Temple and Schur bounds for Fe₄ as a sulfide-bridged cubane

Site 1 is Fe³⁺ (s = 5/2); sites 2, 3, 4 are Fe²⁺ (s = 2). H = Σ J Sᵢ·Sⱼ over 6 bonds (model values, cm⁻¹):
J = 250 on 1–2, 1–4
J = 200 on 1–3
J = 55 on 2–4
J = 50 on 2–3, 3–4
Bound E(S), the lowest energy of total spin S, and find the ground state's spin.

Bounds are rounded outwards (lower ones down, upper ones up), and the squared elements w and the terms of Schur's sum are rounded up. Errors and differences come from the printed numbers.

With S(…) summing spins, H is H₀ = 55 S₂·S₄ + 50 S(2,4)·S₃ + 250 S₁·S(2,3,4) plus V = −50 S₁·S₃. If S(2,4) and S(2,3,4) have spins a and b, H₀ has Kambe's levels ε = 2.5 a(a+1) − 100 b(b+1) + 125 S(S+1) − 1573.75. Also −50 S₁·S₃ ≥ −50×(5/2)×2 = −250.

By Weyl, a sector's nth level is at least its nth ε − 250; ρ is this bound for n = 2. Its first Kambe state has ⟨H⟩ = η ≥ E, where each bond of V adds J × projection factors × the dot product of the groups it joins. V's squared elements w to other states follow from 6j symbols, and only nonzero ones are listed. Temple gives E ≥ η − Σw/(ρ − η) if η < ρ. The Schur complement gives E ≥ L if L < ρ and Σ w/(ε − 250 − L) ≤ η − L.

S = 7/2, 18 multiplets: (a, b) = (4, 6) at ε = −3755, (3, 5) at −2575, (4, 5) at −2555, (2, 4) at −1590, …
  η = −3755 − 50×(1/3)×(−35/2) = −10390/3, between −3463.334 and −3463.333, and ρ = −2825.
  To (4, 5) at −2555: w = 50²×455/198 < 5745
  Temple: E ≥ −3463.334 − 5745/638.333 ≥ −3472.34.
  Schur: L = −3471.95 works, as 5745/666.95 ≤ 8.614 ≤ 8.616.

S = 5/2, 18 multiplets: (a, b) = (3, 5) at ε = −3450, (4, 5) at −3430, (2, 4) at −2465, (3, 4) at −2450, …
  η = −3450 − 50×(2/5)×(−15) = −3150, and ρ = −3680.
  To (3, 4) at −2450: w = 50²×11/6 < 4584
  Temple fails, as η ≥ ρ.
  Schur: L = −3680.01 works, as 4584/980.01 ≤ 4.678 ≤ 530.01. Only L < ρ stops L from rising, although V doesn't couple the first state to the second.

S = 3/2, 15 multiplets: (a, b) = (2, 4) at ε = −3090, (3, 4) at −3075, (4, 4) at −3055, (1, 3) at −2300, …
  η = −3090 − 50×(1/2)×(−25/2) = −2777.5, and ρ = −3325.
  To (2, 3) at −2290: w = 50²×135/112 < 3014
  Temple fails, as η ≥ ρ.
  Schur: L = −3325.01 works, as 3014/785.01 ≤ 3.84 ≤ 547.51. Only L < ρ stops L from rising, although V doesn't couple the first state to the second.

Diagonalization certifies −3468.7649 ≤ E(7/2) ≤ −3468.7648. Errors from that upper end, relative to η − E ≈ −3463.333 + 3468.7648 = 5.4318, with Schur and Ritz keeping the lowest Kambe states exactly:
  Weyl: ≥ −4005 (9872%)
  Temple: ≥ −3472.34 (66%)
  1 to 2 states: ≥ −3471.95 (59%), ≤ −3463.333 (100%)
  3 to 5 states: ≥ −3468.7732 (0.15%), ≤ −3468.717 (0.88%)
  9 states: ≥ −3468.7649 (<0.01%), ≤ −3468.7645 (<0.01%)
Second-order perturbation theory, −3463.333 − 5745/1200 ≈ −3468.12, is too high by 12% of η − E.

For other spins Weyl gives E(1/2) ≥ −2925 from (1, 3), E(9/2) ≥ −2880 from (4, 6), E(11/2) ≥ −1505 from (4, 6), and no less for the rest. That leaves S = 5/2 and 7/2 open. With every sector diagonalized, E(7/2) ≤ −3468.7648 and any other spin has E ≥ −3240.029, so 7/2 is lowest, by at least 228.7358 cm⁻¹.